Onsager's bound for Pt¹⁰⁺

In atomic units and in the continuum, 68 electrons around a fixed charge 78 have H = Σ (pᵢ²/2 − 78/rᵢ) + Σ 1/rᵢⱼ, with 2278 pairs. Bound the lowest energy E.

Final and intermediate bounds are rounded outwards (lower ones down, upper ones up), with their coefficients rounded in the safe direction. Gaps and percentages come from the printed numbers.

1. Bare shells. The repulsion is positive and can be dropped. The levels −3042/n², with 2n² places each, fill as 2, 8, 18, 32, 8, so E ≥ −3042·(2 + 8/4 + 18/9 + 32/16 + 8/25) ≥ −25310.

2. Screened shells. Let v = δ/(e^(δr) − 1). Lowering the centrifugal 1/r² to v² + δv makes −78v solvable (Eckart), with levels −(78/n − nδ/2)²/2 for all ℓ < n. Once n²δ ≥ 156 a level counts as 0, which is higher. Their filled sum is at least
S = −(78 − δ/2)² − 4(39 − δ)² − 9(26 − 3δ/2)² − 16(39/2 − 2δ)² = −24336 + 2340δ − 177δ²/2, if δ ≥ 6.24, which unbinds n = 5 and leaves 8 of the 68 at zero energy.
A cloud with potential Q(1/r − v) turns p²/2 − 78/r into Q/78 of the screened operator plus 1 − Q/78 of the bare one, and each is filled separately.

3. Onsager's inequality. The kernel (1 − e^(−μr))/r < 1/r is positive definite, and completing its square about a potential u(r)/r with u(0) = 0 gives Σ 1/rᵢⱼ ≥ Σ u(rᵢ)/rᵢ − ½∫(u′² + u″²/μ²)dr − 34μ. For u = Q(1 − rv) the integral term is Q²(δ + δ³/(5μ²))(15 − π²)/36, and (15 − π²)/36 < 1/7. The best μ/δ is near (Q²/595)^(1/3). Here and below, the rows show the best Q from a scan of integers, and a few others.
Q = 34, μ = 1.2δ: E ≥ (17/39)S − (22/39)·25310 − (1156/7 + 1156/(35·1.2²) + 68·1.2/2)δ ≥ −24890 + 791.1δ − 38.58δ², at least −20840 for δ = 10.
Q = 51, μ = 1.6δ: E ≥ (17/26)S − (9/26)·25310 − (2601/7 + 2601/(35·1.6²) + 68·1.6/2)δ ≥ −24680 + 1074δ − 57.87δ², at least −19700 for δ = 9.3.
Q = 68, μ = 2δ: E ≥ (34/39)S − (5/39)·25310 − (4624/7 + 4624/(35·2²) + 68·2/2)δ ≥ −24470 + 1278δ − 77.16δ², at least −19180 for δ = 8.3.
Q = 77, μ = 2.2δ: E ≥ (77/78)S − (1/78)·25310 − (5929/7 + 5929/(35·2.2²) + 68·2.2/2)δ ≥ −24350 + 1353δ − 87.37δ², at least −19120 for δ = 7.7.

4. A trial state. For this bound, take the filling 1s² 2p⁶ 2s² 3d¹⁰ 3s² 3p⁶ 4f¹⁴ 4s² 4p⁶ 4d¹⁰ 5g⁸, which needn't be the atom's own. Average over determinants and drop exchange. By Newton's theorem each pair repels by at most ⟨1/r⟩ of its later member, so each subshell sees a point charge Z* and can be hydrogenic. Within a nodeless one there is a further factor 1 − C(4n, 2n)/16ⁿ, at most 5/8 for 1s, 0.73 for 2p, 0.78 for 3d, 0.81 for 4f and 0.83 for 5g. Some combination of hydrogenic 3d and 4d is orthogonal to the 3d already chosen, and serves as 4d with energy at most −Z*²/32; likewise for 2s, 3s, 3p, 4s and 4p.
1s²: Z* = 78 − 5/16 = 77.6875, energy −2·77.6875²/2 ≤ −6035
2p⁶: Z* = 78 − 2 − 2.5·0.73 = 74.175, energy −6·74.175²/8 ≤ −4126
2s²: Z* = 78 − 8 − 0.5 = 69.5, energy −2·69.5²/8 ≤ −1207
3d¹⁰: Z* = 78 − 10 − 4.5·0.78 = 64.49, energy −10·64.49²/18 ≤ −2310
3s²: Z* = 78 − 20 − 0.5 = 57.5, energy −2·57.5²/18 ≤ −367
3p⁶: Z* = 78 − 22 − 2.5 = 53.5, energy −6·53.5²/18 ≤ −954
4f¹⁴: Z* = 78 − 28 − 6.5·0.81 = 44.735, energy −14·44.735²/32 ≤ −875
4s²: Z* = 78 − 42 − 0.5 = 35.5, energy −2·35.5²/32 ≤ −78
4p⁶: Z* = 78 − 44 − 2.5 = 31.5, energy −6·31.5²/32 ≤ −186
4d¹⁰: Z* = 78 − 50 − 4.5 = 23.5, energy −10·23.5²/32 ≤ −172
5g⁸: Z* = 78 − 60 − 3.5·0.83 = 15.095, energy −8·15.095²/50 ≤ −36
The sum is −16346, and rounding up, E ≤ −16340.

Result: −19120 ≤ E ≤ −16340. Relative to the trial state's total binding, 16340, the gaps are 54.9% (no repulsion) and 17.0% (Onsager). Screening with Q = 77 closes 69.0% of the first gap.

Uncertified slack: at Q = 77 and δ = 7.7 the true one-particle levels are 1s² −2753, 2s² −493, 2p⁶ −489, 3s² −107, 3p⁶ −103, 3d¹⁰ −94, 4s² −10, 4p⁶ −7.4, 4d¹⁰ −1.2, 5s² −0.24, 5p⁶ −0.12, 6s² −0.084, 5d¹⁰ −0.056, 6p² −0.054. They sum to about −11276, against (77/78)S − (1/78)·25310 ≈ −11741, so step 2 loses 465. A numerical mean field with exchange gives −17305, which is 965 below the trial bound. That leaves 1350 of the gap 2780 to Onsager's step and that estimate's own error.

Second case. Onsager's bound for Ac²¹⁺. 68 electrons around a fixed charge 89 have H = Σ (pᵢ²/2 − 89/rᵢ) + Σ 1/rᵢⱼ, with 2278 pairs.

1. Bare shells. The levels −7921/(2n²), with 2n² places each, fill as 2, 8, 18, 32, 8, so E ≥ −(7921/2)·(2 + 8/4 + 18/9 + 32/16 + 8/25) ≥ −32960.

2. Screened shells. Their filled sum is at least
S = −(89 − δ/2)² − 4(89/2 − δ)² − 9(89/3 − 3δ/2)² − 16(89/4 − 2δ)² = −31684 + 2670δ − 177δ²/2, if δ ≥ 7.12, which unbinds n = 5 and leaves 8 of the 68 at zero energy.

3. Onsager's inequality. The kernel (1 − e^(−μr))/r < 1/r is positive definite, and completing its square about a potential u(r)/r with u(0) = 0 gives Σ 1/rᵢⱼ ≥ Σ u(rᵢ)/rᵢ − ½∫(u′² + u″²/μ²)dr − 34μ. The best μ/δ is near (Q²/595)^(1/3).
Q = 34, μ = 1.2δ: E ≥ (34/89)S − (55/89)·32960 − (1156/7 + 1156/(35·1.2²) + 68·1.2/2)δ ≥ −32480 + 791.1δ − 33.81δ², at least −27860 for δ = 12.
Q = 51, μ = 1.6δ: E ≥ (51/89)S − (38/89)·32960 − (2601/7 + 2601/(35·1.6²) + 68·1.6/2)δ ≥ −32230 + 1074δ − 50.72δ², at least −26560 for δ = 11.
Q = 68, μ = 2δ: E ≥ (68/89)S − (21/89)·32960 − (4624/7 + 4624/(35·2²) + 68·2/2)δ ≥ −31990 + 1278δ − 67.62δ², at least −25960 for δ = 9.4.
Q = 77, μ = 2.2δ: E ≥ (77/89)S − (12/89)·32960 − (5929/7 + 5929/(35·2.2²) + 68·2.2/2)δ ≥ −31860 + 1353δ − 76.57δ², at least −25890 for δ = 8.8.

4. A trial state.
1s²: Z* = 89 − 5/16 = 88.6875, energy −2·88.6875²/2 ≤ −7865
2p⁶: Z* = 89 − 2 − 2.5·0.73 = 85.175, energy −6·85.175²/8 ≤ −5441
2s²: Z* = 89 − 8 − 0.5 = 80.5, energy −2·80.5²/8 ≤ −1620
3d¹⁰: Z* = 89 − 10 − 4.5·0.78 = 75.49, energy −10·75.49²/18 ≤ −3165
3s²: Z* = 89 − 20 − 0.5 = 68.5, energy −2·68.5²/18 ≤ −521
3p⁶: Z* = 89 − 22 − 2.5 = 64.5, energy −6·64.5²/18 ≤ −1386
4f¹⁴: Z* = 89 − 28 − 6.5·0.81 = 55.735, energy −14·55.735²/32 ≤ −1359
4s²: Z* = 89 − 42 − 0.5 = 46.5, energy −2·46.5²/32 ≤ −135
4p⁶: Z* = 89 − 44 − 2.5 = 42.5, energy −6·42.5²/32 ≤ −338
4d¹⁰: Z* = 89 − 50 − 4.5 = 34.5, energy −10·34.5²/32 ≤ −371
5g⁸: Z* = 89 − 60 − 3.5·0.83 = 26.095, energy −8·26.095²/50 ≤ −108
The sum is −22309, and rounding up, E ≤ −22300.

Result: −25890 ≤ E ≤ −22300. Relative to the trial state's total binding, 22300, the gaps are 47.8% (no repulsion) and 16.1% (Onsager). Screening with Q = 77 closes 66.3% of the first gap.

Uncertified slack: at Q = 77 and δ = 8.8 the true one-particle levels are 1s² −3630, 2s² −685, 2p⁶ −679, 3s² −176, 3p⁶ −171, 3d¹⁰ −161, 4s² −40, 4p⁶ −36, 4d¹⁰ −28, 4f¹⁴ −15, 5s² −11, 5p⁶ −9.6. They sum to about −16558, against (77/89)S − (12/89)·32960 ≈ −17457, so step 2 loses 899. A numerical mean field with exchange gives −23566, which is 1266 below the trial bound. That leaves 1425 of the gap 3590 to Onsager's step and that estimate's own error.

Rescaling step 1 shows that a state with kinetic energy T has a nuclear attraction of at most 2√(32960T). In the state of energy E, T = −E ≥ 22300 by the virial theorem, and the repulsion is the attraction less 2T. That falls with T here, so ⟨Σ 1/rᵢⱼ⟩ ≤ 2√(32960·22300) − 2·22300 ≤ 9630.